Quantum energy of scalar vibrations on a three-dimensional net with coordination 4, 5 and 8 at T = 1/10

The infinite net has sites A, B, C and D in each cell (r₁,r₂,r₃). The bonds are A–A(0,1,0), A–B, A–D, A–D(0,0,−1), B–C, B–D(0,−1,0), B–D(−1,0,−1), C–C(0,1,0), C–D, C–D(−1,−1,0), D–D(0,1,0) and their translates, where a bare letter means cell 0. Each site has one displacement u, with mass 4 on A, C and 1 on B, D. Bonds have energy ½κ(u − u′)², with κ = 1 on every bond. With ħ and Boltzmann's constant 1, bound W, the excess of the quantum over the classical mean energy per mode.

Bounds are rounded outwards (lower ones down, upper ones up), and the gaps between them come from the printed numbers. The factor by which the site weights grow is rounded up to a multiple of 1/2.

W is the mean of g = T(y coth y − 1), y = 5√x, over the eigenvalues x = ω² of D, the matrix of force constants with each row divided by the mass of its site. As a sum of 2Tx/(x + ν²) over Matsubara frequencies ν, g(x) has derivatives of alternating sign. The absolute entries of D map the site weights (1, 2, 1, 6) to (21/4, 22, 21/4, 68), at most 23/2 times as much, so x ≤ 23/2.

Each of the two sites A and C has two springs to mass 4 and three springs to mass 1, so Dᵢᵢ = 5/4 and (D²)ᵢᵢ = (5/4)² + 2×1/16 + 3×1/4 = 39/16.
Site B has two springs to mass 4 and two springs to mass 1, so Dᵢᵢ = 4 and (D²)ᵢᵢ = 4² + 2×1/4 + 2×1 = 37/2.
Site D has four springs to mass 4 and four springs to mass 1, so Dᵢᵢ = 8 and (D²)ᵢᵢ = 8² + 4×1/4 + 4×1 = 69.

For k = 0, 1, …, the moments mₖ = ⟨xᵏ⟩ begin 1, 29/8, 739/32, 23567/128, 823923/512, 30151299/2048. The means of (23/2 − x)xᵏ begin 63/8, 595/32, 10427/128, 260159/512, 7749159/2048, 253691693/8192.

A Gauss, Radau or Lobatto rule replaces the spectrum by a few weighted nodes with the same moments up to order K, fixing none, one or both ends of x's range as nodes. The others are the roots of a polynomial that is orthogonal under the weight which vanishes at those ends. The rule integrates a Hermite interpolant of g, whose remainder has one sign, so rules with a node at 0 give lower bounds and the others upper bounds.
K = 1: Lobatto gives (63/92) g(0) + (29/92) g(23/2), so W ≥ 0.502.
   Gauss gives g(29/8), so W ≤ 0.852.
K = 2: Radau gives (637/1478) g(0) + (841/1478) g(739/116), so W ≥ 0.661.
   Radau gives (81/94) g(85/36) + (13/94) g(23/2) ≈ 0.576 + 0.221, so W ≤ 0.797.
K = 3: Lobatto gives 0.3157 g(0) + 0.5962 g(4.381) + 0.08810 g(23/2) ≈ 0 + 0.5643 + 0.1406, so W ≥ 0.704.
   Gauss, from the roots of 5096x² − 51406x + 68661, gives 0.7051 g(1.585) + 0.29493 g(8.5030) ≈ 0.373 + 0.401, so W ≤ 0.774.
K = 4: Radau, from the roots of 274644x² − 3238877x + 6684451, gives 0.1924 g(0) + 0.5798 g(2.667) + 0.2278 g(9.126) ≈ 0 + 0.415 + 0.321, so W ≥ 0.736.
   Radau, from the roots of 1211504x² − 10185952x + 11518069, gives 0.6379 g(1.346) + 0.3150 g(7.061) + 0.04711 g(23/2) ≈ 0.3063 + 0.3870 + 0.0752, so W ≤ 0.769.

Gaps are relative to the last row's midpoint, W ≈ 0.761, and some odd K are skipped.
K | W ≥ | W ≤ | gap/W
5 | 0.745 | 0.765 | 2.6%
6 | 0.7537 | 0.7633 | 1.3%
7 | 0.7569 | 0.7625 | 0.74%
8 | 0.7597 | 0.7623 | 0.34%
10 | 0.7606 | 0.7618 | 0.16%
12 | 0.76117 | 0.76155 | 0.050%
14 | 0.76134 | 0.76150 | 0.021%
16 | 0.761390 | 0.761462 | 0.0095%
These rules and 16 exact moments took 0.2 s. The Wigner–Kirkwood series begins with about 3.021 − 32.07 + 608.9 − 13304 ≈ −12724, with growing terms. Over a range of T, K = 8 gives:
T | W ≥ | W ≤
2/5 | 0.511954 | 0.511959
1/5 | 0.66577 | 0.66619
1/10 | 0.7597 | 0.7623
1/20 | 0.8080 | 0.8123
1/40 | 0.8321 | 0.8373

Taking diagonal elements on A alone, with moments 1, 5/4, 39/16, 595/64, 15567/256, 515327/1024, …, bounds its kinetic energy per coordinate: 0.268044 ≤ ⟨p²/2m⟩ ≤ 0.268073, where classically it is 1/20.